Casimir bounds for spins 1 on an 8-site fragment of the face-centred cubic lattice

All 8 sites have spin s = 1. H = Σ J Sᵢ·Sⱼ over 13 bonds:
J = 1 on 1–2, 1–3, 1–4, 2–3, 2–6, 3–4, 3–6, 3–7, 4–5, 4–6, 4–7, 6–7, 6–8
Bound E₀, the lowest of its 6561 energies, by splitting H into solvable pieces.

Bounds are rounded outwards (lower ones down, upper ones up). Gaps, the slack and its shares come from the printed numbers.

If H is a sum of pieces, E₀ is at least the sum of their lowest eigenvalues. S(A) sums the spins on the sites A, so S(A)² = Σ s(s+1) + 2Σ Sᵢ·Sⱼ. Two such spins of sizes a and b, coupled to c (written a ⊗ b → c), have S(A)·S(B) = [c(c+1) − a(a+1) − b(b+1)]/2. Images are under (1 2)(4 6)(5 8).

Minimizing each bond, E₀ ≥ −13×1×(1 + 1) = −26. That would need S₃·S(1,2,4,6,7) = −5×2 = −10, below its minimum −6.

A star is a site with some of its neighbours. A linear program shares the couplings among stars:
  0.5 S₄·S(1,3,5,6,7) ≥ −0.5×1×(5 + 1) = −3; likewise S₆·S(2,3,4,7,8)
  0.5 S₃·S(1,4,7) ≥ −0.5×1×(3 + 1) = −2; likewise S₃·S(2,6,7)
  0.5 S₄·S(1,5,7) ≥ −0.5×1×(3 + 1) = −2; likewise S₆·S(2,7,8)
  0.5 S₁·S(2,3) ≥ −0.5×1×(2 + 1) = −1.5; likewise S₂·S(1,3)
Pairs in several pieces get their full J: 2×0.5 = 1 on 1–2, 1–3, 1–4, 3–4, 3–7, 4–5, 4–6, 4–7 (and pairs equivalent by symmetry). So E₀ ≥ −2×3 − 2×2 − 2×2 − 2×1.5 = −17. No weights do better: ⟨Sᵢ·Sⱼ⟩ = −2 on 1–2, 3–7, 4–5, 6–8; −1 on 1–3, 1–4, 2–3, 2–6, 3–4, 3–6, 4–6, 4–7, 6–7 obeys all such inequalities at this energy. But it makes S(3,4,6,7)² = 8 + 2×(−5×1 − 2) = −6, below its minimum 0.

Adding triangles and tetrahedra:
  0.5 S(3,4,6,7)² ≥ 0
  0.5 S(1,2,3)² ≥ 0
  S₄·S(1,5) ≥ −1×(2 + 1) = −3; likewise S₆·S(2,8)
Subtract the squares' s(s+1) terms, 3.5×2 = 7. So E₀ ≥ −2×3 − 7 = −13. Bicliques such as S(1,6)·S(2,3,4) gain nothing.

S(A)², S(B)² and S(A)·S(B) commute, so mixed pieces are solvable too, bonded or not:
  0.5 S₄·S(1,3,5,6,7) + 0.063 S(1,3,5,6,7)² is least at 1 ⊗ 3 → 2: 0.5×(−4) + 0.063×12 = −1.244 [2 images]
  0.33 S₄·S(1,3,5,7) + 0.055 S(1,3,5,7)² is least at 1 ⊗ 3 → 2: 0.33×(−4) + 0.055×12 = −0.66 [2 images]
  −0.126 S₅·S(1,3,6,7) + 0.022 S(1,3,6,7)² is least at 1 ⊗ 2 → 3: −0.126×2 + 0.022×6 = −0.12 [2 images]
  0.328 S₃·S(1,2,7) + 0.082 S(1,2,7)² is least at 1 ⊗ 2 → 1: 0.328×(−3) + 0.082×6 = −0.492
  −0.11 S₅·S(1,3,7) + 0.028 S(1,3,7)² is least at 1 ⊗ 1 → 2: −0.11×1 + 0.028×2 = −0.054 [2 images]
  0.168 S(1,2,3)² ≥ 0
  0.17 S₄·S(1,5) ≥ −0.17×1×(2 + 1) = −0.51; likewise S₆·S(2,8)
  −0.5 S₇·S(1,2) + 0.25 S(1,2)² is least at 1 ⊗ 1 → 2: −0.5×1 + 0.25×2 = 0
  −0.17 S₁·S₆ ≥ −0.17×1×1 = −0.17; likewise S₂·S₄
Pairs in several pieces get their full J: 0.5 + 0.336 + 0.164 = 1 on 1–2; 0.336 + 0.328 + 0.126 + 0.11 + 0.056 + 0.044 = 1 on 1–3; 0.5 + 0.33 + 0.17 = 1 on 1–4, 4–5; 0.126 + 0.11 − 0.11 − 0.126 = 0 on 1–5, 3–5, 5–7; 0.126 + 0.044 − 0.17 = 0 on 1–6; 0.164 + 0.126 + 0.11 + 0.056 + 0.044 − 0.5 = 0 on 1–7; 0.5 + 0.33 + 0.126 + 0.044 = 1 on 3–4, 4–7; 0.328 + 2×0.126 + 2×0.11 + 2×0.056 + 2×0.044 = 1 on 3–7; 2×0.5 = 1 on 4–6; 0.126 − 0.126 = 0 on 4–8 (and pairs equivalent by symmetry). Subtract the squares' s(s+1) terms, 2.664×2 = 5.328. So E₀ ≥ −2×1.244 − 2×0.66 − 2×0.12 − 0.492 − 2×0.054 − 2×0.51 − 2×0.17 − 5.328 = −11.336.

Any state's mean energy bounds E₀ from above. A collinear state with 2, 3, 4, 8 down frustrates 2–3, 3–4, 6–7 and gives −10×1 + 3×1 = −7. In a coupled state Sᵢ acts as gᵢS(A) (projection theorem), with g = 1 at first. Joining A to B adds the energy K times the product S(A)·S(B), where K = Σ J gᵢgⱼ over the bonds between them:
  Align S(1,5,6) to 3: g = 1/3.
  Align S(2,4,8) to 3: g = 1/3.
  S₃ with S₇, 1 ⊗ 1 → 0: product (0 − 2 − 2)/2 = −2, K = 1, energy −2.
  S(1,5,6) with S(2,4,8), 3 ⊗ 3 → 0: product (0 − 12 − 12)/2 = −12, K = 6×1×(1/3)×(1/3) = 2/3, energy −8.
So E₀ ≤ −2 − 8 = −10, with S = 0.

method | certified E₀ | relative gap to −10.481
13 bonds | ≥ −26.000 | 148%
+ 90 stars | ≥ −17.000 | 62%
+ 8 triangles and tetrahedra | ≥ −13.000 | 24%
+ 14 bicliques | ≥ −13.000 | 24%
15 pieces as above | ≥ −11.336 | 8.2%
best mixed pieces found (0.1 s) | ≥ −11.246 | 7.3%
SDP, ⟨O†O⟩ ≥ 0 for O linear in the spins (16 moments, <0.1 s) | ≥ −14.742 | 41%
SDP, O quadratic (230 moments, 0.1 s) | ≥ −10.668 | 1.8%
collinear | ≤ −7.000 | 33%
coupled | ≤ −10.000 | 4.6%
diagonalization (blocks ≤ 280, <0.1 s) | −10.482 to −10.481 | 0

Uncertified ⟨Sᵢ·Sⱼ⟩, averaged over images, in the ground state (coupled state in brackets): −1.384 (−1.333) on 1–2, −0.290 (0.000) on 1–3, −1.271 (−1.333) on 1–4, 0.110 (0.000) on 3–4, −1.884 (−2.000) on 3–7, −1.474 (−1.333) on 4–5, −1.059 (−1.333) on 4–6, −0.152 (0.000) on 4–7. The last split's slack, −10.481 + 11.336 = 0.855, divides among its pieces by how far their means in that state (from unrounded correlations) exceed their minima:
piece | mean | minimum | share with images
0.168 S(1,2,3)² | 0.35 | 0 | 41%
0.33 S₄·S(1,3,5,7) + 0.055 S(1,3,5,7)² | −0.597 | −0.66 | 15%
0.5 S₄·S(1,3,5,6,7) + 0.063 S(1,3,5,6,7)² | −1.201 | −1.244 | 10%
0.17 S₄·S(1,5) | −0.467 | −0.51 | 10%
−0.5 S₇·S(1,2) + 0.25 S(1,2)² | 0.074 | 0 | 9%
−0.126 S₅·S(1,3,6,7) + 0.022 S(1,3,6,7)² | −0.102 | −0.12 | 4%
−0.17 S₁·S₆ | −0.152 | −0.17 | 4%
−0.11 S₅·S(1,3,7) + 0.028 S(1,3,7)² | −0.037 | −0.054 | 4%
0.328 S₃·S(1,2,7) + 0.082 S(1,2,7)² | −0.466 | −0.492 | 3%

Diagonalization finds S = 0 for the ground state. It puts other total spins, led by 1, above −10.352, so at least 0.129 higher.